The order of the low levels of BH⁴⁺ at R = 1.25 bohr

Two electrons move in the continuum around fixed nuclei: B and H are a distance R apart, where R = 1.25. In atomic units Ĥ = h₁ + h₂ + 1/r₁₂, with h = −∇²/2 − 5/r_B − 1/r_H. Energies omit the nuclear repulsion, 5/1.25 = 4. The point group is C∞v, of whose rotations about the z axis only multiples of 45° are used to sort the states. Levels are numbered 1¹Σ⁺, 2¹Σ⁺, … in each sector. How much of their order can be proved?

Bounds are rounded outwards (lower ones down, upper ones up). Gaps come from the printed numbers.

The states of h below −0.92 are counted by the eigenvalues above 1 of its Birman–Schwinger kernel. Expanding that in 1300 Sturmians, with a bound on the rest, shows that eigenvalue number 31 is at most 0.919, so there are only 30: 10×σ + 6×π + 3×δ + φ. Gaussian orbitals |i⟩ approximate those, and 6×σ + 3×π + δ more allow for correlation. Bounds on their residuals prove h ≥ Σ eᵢ|i⟩⟨i| − 0.92(1 − P), where P projects on all 44. These are the main ones used below, with their radius about the centre of charge, their mean inverse distance from each kind of centre (which shows where they sit) and their e:

orbital | √⟨r²⟩ | ⟨1/r_B⟩ | ⟨1/r_H⟩ | e
1σ | 0.402 | 5.00 | 0.80 | −13.303
2σ | 1.03 | 1.23 | 1.45 | −4.396
1π | 1.06 | 1.28 | 0.72 | −3.829
3σ | 1.30 | 1.29 | 0.53 | −3.653
4σ | 1.7 | 0.79 | 1.06 | −2.271
2π | 1.9 | 0.65 | 0.68 | −2.007
5σ | 2.3 | 0.60 | 0.62 | −1.951
1δ | 2.0 | 0.61 | 0.51 | −1.874
3π | 2.5 | 0.60 | 0.42 | −1.793
6σ | 2.7 | 0.59 | 0.34 | −1.718

Without repulsion a configuration has its bare energy, the sum of its e. A state with an electron outside P is only known to lie above −13.303 − 0.92 = −14.223, a ceiling on every bound from these orbitals. Bazley's projection restores part of the repulsion: by Cauchy–Schwarz, 1/r₁₂ is at least the operator that is (Q r₁₂ Q)⁻¹ on a set Q of configurations and 0 elsewhere, so that replacement lowers every level. Here Q holds all 1936 products, and the true Ĥ in the same space gives upper bounds (22 s). Each gap is relative to the level's distance below the one-electron ion at −13.302.

level | leading configuration (uncertified) | its bare energy | lower | upper | gap
1¹Σ⁺ | (1σ)² 98% | −13.303 − 13.303 = −26.606 | −23.823 | −23.627 | 1.9%
1³Σ⁺ | 1σ 2σ 97% | −13.303 − 4.396 = −17.699 | −16.714 | −16.704 | 0.29%
2¹Σ⁺ | 1σ 2σ 95% | −13.303 − 4.396 = −17.699 | −16.604 | −16.574 | 0.92%
1³Π | 1σ 1π 97% | −13.303 − 3.829 = −17.132 | −16.057 | −16.044 | 0.47%
2³Σ⁺ | 1σ 3σ 96% | −13.303 − 3.653 = −16.956 | −15.983 | −15.972 | 0.41%
1¹Π | 1σ 1π 94% | −13.303 − 3.829 = −17.132 | −15.965 | −15.935 | 1.1%
3¹Σ⁺ | 1σ 3σ 93% | −13.303 − 3.653 = −16.956 | −15.864 | −15.831 | 1.3%
3³Σ⁺ | 1σ 4σ 92% | −13.303 − 2.271 = −15.574 | −14.896 | −14.879 | 1.1%
4¹Σ⁺ | 1σ 4σ 89% | −13.303 − 2.271 = −15.574 | −14.861 | −14.836 | 1.6%
4³Σ⁺ | 1σ 5σ 93% | −13.303 − 1.951 = −15.254 | −14.743 | −14.730 | 0.91%
2³Π | 1σ 2π 93% | −13.303 − 2.007 = −15.310 | −14.726 | −14.708 | 1.3%
5¹Σ⁺ | 1σ 5σ 91% | −13.303 − 1.951 = −15.254 | −14.724 | −14.706 | 1.3%
2¹Π | 1σ 2π 92% | −13.303 − 2.007 = −15.310 | −14.717 | −14.697 | 1.4%
1³Δ | 1σ 1δ 94% | −13.303 − 1.874 = −15.177 | −14.623 | −14.606 | 1.3%
1¹Δ | 1σ 1δ 94% | −13.303 − 1.874 = −15.177 | −14.622 | −14.605 | 1.3%
3³Π | 1σ 3π 91% | −13.303 − 1.793 = −15.096 | −14.577 | −14.565 | 0.95%
3¹Π | 1σ 3π 86% | −13.303 − 1.793 = −15.096 | −14.555 | −14.536 | 1.5%
5³Σ⁺ | 1σ 6σ 90% | −13.303 − 1.718 = −15.021 | −14.537 | −14.525 | 0.98%

The same calculation puts every other level at −14.506 or above, so exactly 5·1 + 4·2 + 5·3 + 4·6 = 52 states lie lower, counting each level's spin and spatial degeneracy. The proved order is 1¹Σ⁺ < 1³Σ⁺ < 2¹Σ⁺ < 1³Π < 2³Σ⁺ < 1¹Π < 3¹Σ⁺ < 3³Σ⁺ < 4¹Σ⁺ < 4³Σ⁺ < {2³Π, 5¹Σ⁺, 2¹Π} < {1³Δ, 1¹Δ} < 3³Π < {3¹Π, 5³Σ⁺}, with overlapping enclosures in braces. Repulsion puts 2³Σ⁺ below 1¹Π, although 1σ 3σ starts 0.176 above 1σ 1π.

Separate Temple–Lehmann bounds with correlated Gaussians narrow 1¹Σ⁺ to [−23.6356222, −23.6356112], 1³Σ⁺ to [−16.706065, −16.705714], 2¹Σ⁺ to [−16.57711, −16.57679], 1³Π to [−16.04725, −16.04619], 2³Σ⁺ to [−15.97513, −15.97438], 1¹Π to [−15.94000, −15.93870] and 3¹Σ⁺ to [−15.83478, −15.83431].

Where one configuration makes up at least half of both a triplet and a singlet of the same symmetry, the best of these enclosures test Hund's rule. The means are those of the pure configuration in each spin:

configuration | levels | ⟨r₁₂⟩ | ⟨1/r₁₂⟩ | singlet − triplet | lower level
1σ 2σ | 1³Σ⁺, 2¹Σ⁺ | 1.13, 1.09 | 1.05, 1.23 | [0.128604, 0.129275] | triplet
1σ 1π | 1³Π, 1¹Π | 1.05, 0.990 | 1.15, 1.33 | [0.10619, 0.10855] | triplet
1σ 3σ | 2³Σ⁺, 3¹Σ⁺ | 1.16, 1.13 | 1.03, 1.24 | [0.13960, 0.14082] | triplet
1σ 4σ | 3³Σ⁺, 4¹Σ⁺ | 1.71, 1.70 | 0.734, 0.795 | [0.018, 0.060] | triplet
1σ 5σ | 4³Σ⁺, 5¹Σ⁺ | 2.23, 2.23 | 0.552, 0.587 | [0.006, 0.037] | triplet
1σ 2π | 2³Π, 2¹Π | 1.89, 1.88 | 0.636, 0.654 | [−0.009, 0.029] | undecided
1σ 1δ | 1³Δ, 1¹Δ | 1.92, 1.92 | 0.610, 0.613 | [−0.016, 0.018] | undecided
1σ 3π | 3³Π, 3¹Π | 2.27, 2.27 | 0.565, 0.606 | [0.010, 0.041] | triplet